Temple's inequality for a hindered plane rotor

(a) A plane rotor has H = −d²/dθ² + V with V = 2 cos θ + cos 2θ, on 2π-periodic functions and in units of its rotational constant. E₀ is its lowest energy among states odd in θ. Enclose E₀ from the mean and variance of H in simple states, with a proved bound on the next level.
(b) As in (a), with V = 4 cos θ + cos 2θ.

Bounds are rounded outwards (lower ones down, upper ones up), and energy variances are rounded up. Gaps and percentages come from the rounded numbers as printed.

(a) Writing ψ = f(θ) sin θ turns H into −∇² + V on f, where ∇²f = f″ + 2f′ cot θ, with weight sin²θ, and V gains the constant 1. With c = cos θ ∈ [−1, 1] and the constant 1 included, V = 2c² + 2c.

Let E₁ be the next level in this sector. Without V, level n is n(n + 2). Since
  V + 1/2 = 2c² + 2c + 1/2 = 2(c + 1/2)² ≥ 0
min–max gives E₁ ≥ 3 − 1/2 = 5/2.

If E₁ ≥ ρ, then (H − E₀)(H − ρ) ≥ 0, so a state of mean energy η < ρ and variance σ² gives Temple's bounds η − σ²/(ρ − η) ≤ E₀ ≤ η. Take ρ = 5/2.

For f = 1 − c/2, Hf = −c³ + c² + c/2. Averaging over the normalized measure, ⟨cⁿ⁺²⟩/⟨cⁿ⟩ = (n + 1)/(n + 4) and odd moments vanish, so ⟨c²⟩ = 1/4, ⟨c⁴⟩ = 1/8 and ⟨c⁶⟩ = 5/64. Then
  ‖f‖² = ⟨c²/4 − c + 1⟩ = 1/16 + 1 = 17/16
  (f, Hf) = ⟨c⁴/2 − 3c³/2 + 3c²/4 + c/2⟩ = 1/16 + 3/16 = 1/4
  ‖Hf‖² = ⟨c⁶ − 2c⁵ + c³ + c²/4⟩ = 5/64 + 1/16 = 9/64
so η = (1/4)/(17/16) = 4/17 and σ² = (9/64)/(17/16) − (4/17)² = 89/1156. Thus E₀ ≥ 4/17 − (89/1156)/(5/2 − 4/17) = 31/154 > 0.2012.

For f = 1 − c/2 − c²/8, Hf = −c⁴/4 − 5c³/4 + c/2 + 1/4. With ⟨c⁸⟩ = 7/128 as well,
  ‖f‖² = ⟨c⁴/64 + c³/8 − c + 1⟩ = 1/512 + 1 = 513/512
  (f, Hf) = ⟨c⁶/32 + 9c⁵/32 + 3c⁴/8 − 21c³/16 − 9c²/32 + 3c/8 + 1/4⟩ = 5/2048 + 3/64 − 9/128 + 1/4 = 469/2048
  ‖Hf‖² = ⟨c⁸/16 + 5c⁷/8 + 25c⁶/16 − c⁵/4 − 11c⁴/8 − 5c³/8 + c²/4 + c/4 + 1/16⟩ = 7/2048 + 125/1024 − 11/64 + 1/16 + 1/16 = 161/2048
so η = (469/2048)/(513/512) = 469/2052 and σ² = (161/2048)/(513/512) − (469/2052)² < 0.0263. Thus E₀ ≥ 469/2052 − 0.0263/(5/2 − 469/2052) > 0.2169.

So 0.2169 ≤ E₀ ≤ 0.2286, a gap of 0.68% of the height above the bottom of the well (1.73). Numerically (uncertified) E₀ ≈ 0.22691. On the same scale the lower bounds 0.2012 and 0.2169 miss it by 1.5% and 0.58%, and the upper bounds 0.2353 and 0.2286 by 0.48% and 0.098%. With the numerical E₁ ≈ 4.019 for ρ, the last state would give about 0.22162 (uncertified).

(b) With c = cos θ ∈ [−1, 1] and the constant 1 included, V = 2c² + 4c.

Without V, level n is n(n + 2). Since
  V + 2 = 2c² + 4c + 2 = 2(c + 1)² ≥ 0
min–max gives E₁ ≥ 3 − 2 = 1.

Take ρ = 1.

For f = 1 − 3c/4, Hf = −3c³/2 − c² + 7c/4. Averaging over the normalized measure, ⟨cⁿ⁺²⟩/⟨cⁿ⟩ = (n + 1)/(n + 4) and odd moments vanish, so ⟨c²⟩ = 1/4, ⟨c⁴⟩ = 1/8 and ⟨c⁶⟩ = 5/64. Then
  ‖f‖² = ⟨9c²/16 − 3c/2 + 1⟩ = 9/64 + 1 = 73/64
  (f, Hf) = ⟨9c⁴/8 − 3c³/4 − 37c²/16 + 7c/4⟩ = 9/64 − 37/64 = −7/16
  ‖Hf‖² = ⟨9c⁶/4 + 3c⁵ − 17c⁴/4 − 7c³/2 + 49c²/16⟩ = 45/256 − 17/32 + 49/64 = 105/256
so η = (−7/16)/(73/64) = −28/73 and σ² = (105/256)/(73/64) − (28/73)² < 0.213. Thus E₀ ≥ −28/73 − 0.213/(1 + 28/73) > −0.53752.

For f = 1 − c + c²/4, Hf = c⁴/2 − c³ + c − 1/2. With ⟨c⁸⟩ = 7/128 as well,
  ‖f‖² = ⟨c⁴/16 − c³/2 + 3c²/2 − 2c + 1⟩ = 1/128 + 3/8 + 1 = 177/128
  (f, Hf) = ⟨c⁶/8 − 3c⁵/4 + 3c⁴/2 − 3c³/4 − 9c²/8 + 3c/2 − 1/2⟩ = 5/512 + 3/16 − 9/32 − 1/2 = −299/512
  ‖Hf‖² = ⟨c⁸/4 − c⁷ + c⁶ + c⁵ − 5c⁴/2 + c³ + c² − c + 1/4⟩ = 7/512 + 5/64 − 5/16 + 1/4 + 1/4 = 143/512
so η = (−299/512)/(177/128) = −299/708 and σ² = (143/512)/(177/128) − (299/708)² < 0.0237. Thus E₀ ≥ −299/708 − 0.0237/(1 + 299/708) > −0.43898.

For f = 1 − 31c/30 + c²/5 + c³/15, Hf = 2c⁵/15 + 2c⁴/3 − 4c³/15 − 8c²/15 + c/2 − 2/5. With ⟨c¹⁰⟩ = 21/512 as well,
  ‖f‖² = ⟨c⁶/225 + 2c⁵/75 − 22c⁴/225 − 7c³/25 + 1321c²/900 − 31c/15 + 1⟩ = 1/2880 − 11/900 + 1321/3600 + 1 = 19513/14400
  (f, Hf) = ⟨2c⁸/225 + 16c⁷/225 − c⁶/45 − 29c⁵/45 + 391c⁴/450 + 161c³/450 − 113c²/100 + 137c/150 − 2/5⟩ = 7/14400 − 1/576 + 391/3600 − 113/400 − 2/5 = −4141/7200
  ‖Hf‖² = ⟨4c¹⁰/225 + 8c⁹/45 + 28c⁸/75 − 112c⁷/225 − 38c⁶/75 + 38c⁵/45 − 116c⁴/225 − 8c³/25 + 203c²/300 − 2c/5 + 4/25⟩ = 7/9600 + 49/2400 − 19/480 − 29/450 + 203/1200 + 4/25 = 7093/28800
so η = (−4141/7200)/(19513/14400) = −8282/19513 and σ² = (7093/28800)/(19513/14400) − (8282/19513)² < 0.00161. Thus E₀ ≥ −8282/19513 − 0.00161/(1 + 8282/19513) > −0.42557.

So −0.42557 ≤ E₀ ≤ −0.42443, a gap of 0.044% of the height above the bottom of the well (2.58). Numerically (uncertified) E₀ ≈ −0.424534. On the same scale the lower bounds −0.53752, −0.43898 and −0.42557 miss it by 4.4%, 0.56% and 0.040%, and the upper bounds −0.38356, −0.42231 and −0.42443 by 1.6%, 0.086% and 0.0040%. With the numerical E₁ ≈ 4.066 for ρ, the last state would give about −0.424794 (uncertified).